Two-electron density-matrix bounds for NaAlH₂, (6e, 10o)

The model geometry is planar C2v, with these bond lengths in Å: Na–Al 2.92; each Al–H 1.62. Angle: H1–Al–H2 108°. H is the Coulomb Hamiltonian of 6 electrons in the 10 natural orbitals of a ¹A₁ CASSCF/cc-pVDZ solution, with 10 inner orbitals (6 a₁, 2 b₁, 2 b₂) kept full. This finite model is defined by its integrals in double precision, and its lower bounds say nothing about the continuum.

Orbitals (C2v labels; main atomic weights; outer means beyond the valence shells):
1 (a₁): σ(Al–H); H 1s 52%, Al 3s 35%
2 (b₂): σ(Al–H); H 1s 62%, Al 3p 37%
3 (a₁): σ(Na–Al); Al 3p 41%, Na 3s 30%
4 (b₁): Al 3pπ
5 (a₁): σ*(Na–Al); Na 3s 48%, Al 3s 28%, non-valence 10%
6 (b₂): σ*(Al–H); Al 3p 60%, H 1s 34%
7 (a₁): σ*(Na–Al, Al–H); Al 3p 41%, H 1s 33%
8 (a₁): outer Al d
9 (b₂): outer
10 (b₁): partly outer

The determinant Φ with occupations |2220000000⟩ lies at −404.8988 hartree. E is H's lowest singlet eigenvalue, in millihartree (mEh) from there, and −E will be called the correlation energy. How closely does each positivity condition bound E, and what does it forbid?

Energy bounds are rounded outwards (lower ones down, upper ones up). The gaps and percentages that follow come from the printed numbers, and are rounded down where marked ≥.

⟨H⟩ is linear in the one- and two-electron density matrices (the moments), so its minimum under conditions that every state obeys is a lower bound, here certified in interval arithmetic. The minimizing moments are called the optimum. With annihilators a, occupations n = a†a and their total N, ⟨B†B⟩ ≥ 0 for any linear combination B of monomials aa (D), a†a† (Q) or a†a (G). For aaa (T1) or a†aa (T2), the three-electron terms cancel in ⟨B†B + BB†⟩ ≥ 0. The moments are spin-invariant, and obey the sum rules ⟨X(N − 6)⟩ = ⟨XS_z⟩ = 0 for X = 1 or a†a. So the 6 electrons form 6 singlet and 9 triplet pairs, and the 14 holes 28 and 63. The 821 distinct moments fill blocks of these sizes.
operators | A₁ | A₂ | B₁ | B₂
D, Q, spin 0 | 24 | 6 | 10 | 15
D, Q, spin 1 | 14 | 6 | 10 | 15
G, spin 0 | 38 | 12 | 20 | 30
G, spin 1 | 38 | 12 | 20 | 30
T1, spin 1/2 | 105 | 60 | 70 | 95
T1, spin 3/2 | 30 | 30 | 26 | 34
T2, spin 1/2 | 320 | 180 | 212 | 288
T2, spin 3/2 | 135 | 90 | 96 | 129

H couples Φ by V = 63 mEh to a function with occupations |2202000000⟩ that lies Δ = 327 above it, so those two alone reach about Δ/2 − √(V² + Δ²/4) = −12. Full CI (1,338 ¹A₁ functions) gives a state Ψ with the leading weights |2220000000⟩ 0.918, |2202000000⟩ 0.022, |2200200000⟩ 0.012, |2200020000⟩ 0.0057, |2200101000⟩ 0.0037, |1120011000⟩ 0.0031 and occupations 1.973, 1.967, 1.894, 0.049, 0.040, 0.034, 0.023, 0.009, 0.007, 0.005. Ψ proves E ≤ −66.472 and is numerically exact, so a lower bound's gap to that is its own slack. Among cheaper upper bounds, CISD (86 functions) gives −63.0, CISDT (334 functions) gives −63.7 and CISDTQ (820 functions) gives −66.427.

In the ladder, Pauli caps each spin orbital at one electron. An eigenvalue is the least value of a condition's mean square over B with coefficients of norm 1, and the last column has those below −10⁻⁵ of the next two conditions, at each optimum.
conditions | E ≥ | gap | gap over −E | seconds | eigenvalues
D | −1679 | 1612.528 | 2426% | 1.3 | Q −2.0, G −6.0
D+Pauli | −1146 | 1079.528 | 1624% | 1.2 | Q −0.99, G −2.8
DQ | −232.4 | 165.928 | 250% | 1.5 | G −0.74, T1 −0.21
DG | −79.68 | 13.208 | 20% | 1.9 | Q −0.019, T1 −0.019
DQG | −77.82 | 11.348 | 17% | 2.0 | T1 −0.010, T2 −0.015
DQG+T1 | −74.11 | 7.638 | 11% | 4.5 | T2 −0.0061
DQG+T2 | −66.756 | 0.284 | 0.43% | 27 | T1 −0.00005
DQG+T1+T2 | −66.753 | 0.281 | 0.42% | 14 | –

D alone lets orbital 2 [σ(Al–H)] hold 2.97 electrons, and Pauli closes 33% of the D gap.

The D+Pauli optimum violates Q, for example on orbitals 1, 2 [σ(Al–H)]. Take B₁ = a†₂↑a†₂↓ and B₂ = a†₁↑a†₁↓.
rounded mean of | Ψ | D+Pauli
B₁†B₁ = (1−n₂↑)(1−n₂↓) = 1 − n₂↑ − n₂↓ + n₂↑n₂↓ | 0.009 | 0.240
B₂†B₂ = (1−n₁↑)(1−n₁↓) = 1 − n₁↑ − n₁↓ + n₁↑n₁↓ | 0.007 | 0.090
B₁†B₂ = a₂↓a₂↑a†₁↑a†₁↓ = a†₁↑a†₁↓a₂↓a₂↑ | 0.007 | −1.092
In the last column the cross term's size exceeds the Cauchy–Schwarz limit √(0.240×0.090) = 0.147. For B = B₁ + B₂, ⟨B†B⟩ = 0.240 + 0.090 − 2×1.092 = −1.854, against 0.030 in Ψ. In all, Q closes 85% of the D+Pauli gap. Imposing this 2×2 block alone gives E ≥ −963, or 20% of the gain from Q. All of Q on these 2 orbitals gives E ≥ −731, or 45% of that gain.

The DQ optimum violates G, for example on orbitals 2 [σ(Al–H)] and 6 [σ*(Al–H)]. Take B₁ = a†₂↑a₂↓ and B₂ = a†₂↑a₆↓.
rounded mean of | Ψ | DQ
B₁†B₁ = (1−n₂↑)n₂↓ = n₂↓ − n₂↑n₂↓ | 0.007 | 0.006
B₂†B₂ = (1−n₂↑)n₆↓ = n₆↓ − n₂↑n₆↓ | 0.006 | −0.008
B₁†B₂ = (1 − n₂↑)a†₂↓a₆↓ | 0.000 | 0.100
The last column's −0.008 for B₂ is already impossible, and the cross term makes it worse. For B = B₁ − B₂, ⟨B†B⟩ = 0.006 − 0.008 − 2×0.100 = −0.202, against 0.013 in Ψ. In all, G closes 93% of the DQ gap. Imposing this 2×2 block alone gives E ≥ −232.0, or 0.3% of the gain from G. All of G on these 2 orbitals gives E ≥ −231.6, or 0.5% of that gain.

Q closes 14% of the DG gap. Its eigenvalue −0.019 at that optimum belongs to B = 0.61 a†₂↑a†₂↓ + 0.55 a†₁↑a†₁↓ + 0.52 a†₃↑a†₃↓ + …

The DQG optimum violates T1, for example on orbitals 1, 2 [σ(Al–H)], 3 [σ(Na–Al)], 5 [σ*(Na–Al)], 6 [σ*(Al–H)] and 8 [outer Al d]. Take B₁ = a₅↑a₂↑a₁↑, B₂ = a₈↑a₃↑a₂↑, B₃ = a₆↑a₃↑a₁↑ and B₄ = a₅↑a₃↑a₂↑ (braces are anticommutators).
rounded mean of | Ψ | DQG
{B₁†, B₁} = n₁↑n₂↑n₅↑ + (1−n₁↑)(1−n₂↑)(1−n₅↑) = 1 − n₁↑ − n₂↑ − n₅↑ + n₁↑n₂↑ + n₁↑n₅↑ + n₂↑n₅↑ | 0.01478 | 0.01893
{B₂†, B₂} = n₂↑n₃↑n₈↑ + (1−n₂↑)(1−n₃↑)(1−n₈↑) | 0.00213 | 0.00690
{B₃†, B₃} = n₁↑n₃↑n₆↑ + (1−n₁↑)(1−n₃↑)(1−n₆↑) | 0.00561 | 0.00633
{B₄†, B₄} = n₂↑n₃↑n₅↑ + (1−n₂↑)(1−n₃↑)(1−n₅↑) | 0.00318 | 0.00530
{B₁†, B₂} = −[n₂↑ + (1−n₂↑)]a†₁↑a†₅↑a₈↑a₃↑ = −a†₁↑a†₅↑a₈↑a₃↑ | −0.00063 | −0.00030
{B₁†, B₃} = [n₁↑ + (1−n₁↑)]a†₂↑a†₅↑a₆↑a₃↑ = a†₂↑a†₅↑a₆↑a₃↑ | −0.00111 | −0.00239
{B₁†, B₄} = −[n₂↑n₅↑ − (1−n₂↑)(1−n₅↑)]a†₁↑a₃↑ = (1 − n₂↑ − n₅↑)a†₁↑a₃↑ | −0.00022 | 0.00361
{B₂†, B₃} = [n₃↑ + (1−n₃↑)]a†₂↑a†₈↑a₆↑a₁↑ = a†₂↑a†₈↑a₆↑a₁↑ | 0.00165 | 0.00331
{B₂†, B₄} = [n₂↑n₃↑ − (1−n₂↑)(1−n₃↑)]a†₈↑a₅↑ = −(1 − n₂↑ − n₃↑)a†₈↑a₅↑ | 0.00085 | −0.00080
{B₃†, B₄} = [n₃↑ + (1−n₃↑)]a†₁↑a†₆↑a₅↑a₂↑ = a†₁↑a†₆↑a₅↑a₂↑ | 0.00323 | 0.00416
For B = B₁ − 2B₂ + 3B₃ − 3B₄, the last column gives ⟨B†B + BB†⟩ = 0.01893 + 4×0.00690 + 9×0.00633 + 9×0.00530 + 4×0.00030 − 6×0.00239 − 6×0.00361 − 12×0.00331 − 12×0.00080 − 18×0.00416 = −0.00780, against 0.03185 in Ψ. In all, T1 closes 33% of the DQG gap. Imposing this 4×4 block alone gains next to nothing. All of T1 on these 6 orbitals gives E ≥ −77.77, or 1.3% of the gain from T1.

The DQG optimum violates T2, for example on orbitals 1, 2 [σ(Al–H)] and 3 [σ(Na–Al)]. Take B₁ = a†₂↓a₃↑a₁↑, B₂ = a†₁↓a₃↑a₂↑ and B₃ = a†₁↓a₂↑a₁↑.
rounded mean of | Ψ | DQG
{B₁†, B₁} = n₁↑(1−n₂↓)n₃↑ + (1−n₁↑)n₂↓(1−n₃↑) = n₂↓ − n₁↑n₂↓ + n₁↑n₃↑ − n₂↓n₃↑ | 0.0107 | 0.0074
{B₂†, B₂} = (1−n₁↓)n₂↑n₃↑ + n₁↓(1−n₂↑)(1−n₃↑) | 0.0087 | 0.0063
{B₃†, B₃} = n₁↑(1−n₁↓)n₂↑ + (1−n₁↑)n₁↓(1−n₂↑) | 0.0020 | 0.0006
{B₁†, B₂} = −[n₃↑ + (1−n₃↑)]a†₁↑a†₁↓a₂↓a₂↑ = −a†₁↑a†₁↓a₂↓a₂↑ | −0.0069 | −0.0072
{B₁†, B₃} = [n₁↑ + (1−n₁↑)]a†₁↓a†₃↑a₂↓a₂↑ = a†₁↓a†₃↑a₂↓a₂↑ | −0.0012 | 0.0007
{B₂†, B₃} = −[(1−n₁↓)n₂↑ − n₁↓(1−n₂↑)]a†₃↑a₁↑ = (n₁↓ − n₂↑)a†₃↑a₁↑ | 0.0004 | 0.0031
For B = B₁ + B₂ − B₃, the last column gives ⟨B†B + BB†⟩ = 0.0074 + 0.0063 + 0.0006 − 2×0.0072 − 2×0.0007 − 2×0.0031 = −0.0077, against 0.0092 in Ψ. In all, T2 closes 97% of the DQG gap. Imposing this 3×3 block alone gives E ≥ −77.73, or 0.8% of the gain from T2. All of T2 on these 3 orbitals gives E ≥ −77.68, or 1.3% of that gain.

The DQG+T1 optimum violates T2, for example on orbitals 1 [σ(Al–H)] and 3 [σ(Na–Al)]. Take B₁ = a†₃↓a₃↑a₁↑ and B₂ = a†₁↓a₃↑a₁↑.
rounded mean of | Ψ | DQG+T1
{B₁†, B₁} = n₁↑n₃↑(1−n₃↓) + (1−n₁↑)(1−n₃↑)n₃↓ = n₃↓ + n₁↑n₃↑ − n₁↑n₃↓ − n₃↑n₃↓ | 0.0032 | 0.0039
{B₂†, B₂} = n₁↑(1−n₁↓)n₃↑ + (1−n₁↑)n₁↓(1−n₃↑) | 0.0060 | 0.0018
{B₁†, B₂} = −[n₁↑n₃↑ − (1−n₁↑)(1−n₃↑)]a†₁↓a₃↓ = (1 − n₁↑ − n₃↑)a†₁↓a₃↓ | 0.0016 | 0.0038
In the last column the cross term's size exceeds the Cauchy–Schwarz limit √(0.0039×0.0018) = 0.0026. For B = B₁ − B₂, ⟨B†B + BB†⟩ = 0.0039 + 0.0018 − 2×0.0038 = −0.0019, against 0.0060 in Ψ. In all, T2 closes 96% of the DQG+T1 gap. Imposing this 2×2 block alone gives E ≥ −74.08, or 0.4% of the gain from T2. All of T2 on these 2 orbitals gives E ≥ −74.08, or 0.4% of that gain.

The optima's moments, here and above, are uncertified. In this selection, n with no arrow counts both spins, and S is an orbital's spin.
rounded mean of | Ψ | DQG+T1+T2 | DQG+T1 | DQG | DQ
n₁ | 1.973 | 1.972 | 1.968 | 1.964 | 1.683
n₂ | 1.967 | 1.966 | 1.956 | 1.954 | 1.511
n₃ | 1.894 | 1.893 | 1.880 | 1.882 | 1.417
n₄ | 0.049 | 0.049 | 0.056 | 0.054 | 0.329
n₅ | 0.040 | 0.041 | 0.046 | 0.046 | 0.260
n₆ | 0.034 | 0.034 | 0.038 | 0.041 | 0.253
n₇ | 0.023 | 0.023 | 0.026 | 0.028 | 0.167
n₈ | 0.009 | 0.009 | 0.012 | 0.015 | 0.121
n₉ | 0.007 | 0.008 | 0.009 | 0.007 | 0.024
n₁₀ | 0.005 | 0.005 | 0.010 | 0.009 | 0.235
a†₄↑a†₄↓a₃↓a₃↑ | −0.146 | −0.146 | −0.148 | −0.145 | −0.125
a†₅↑a†₅↓a₃↓a₃↑ | −0.110 | −0.110 | −0.119 | −0.118 | −0.062
a†₆↑a†₆↓a₃↓a₃↑ | −0.074 | −0.074 | −0.075 | −0.086 | −0.156
S₁·S₂ | −0.007 | −0.007 | −0.004 | −0.003 | 0.120
S₅·S₇ | −0.005 | −0.005 | −0.005 | −0.006 | −0.018

So −66.753 ≤ E ≤ −66.472. CISD provably holds at least 63.0/77.82 ≥ 80.9% of the correlation energy by DQG, and 63.0/66.753 ≥ 94.3% by DQG+T1+T2.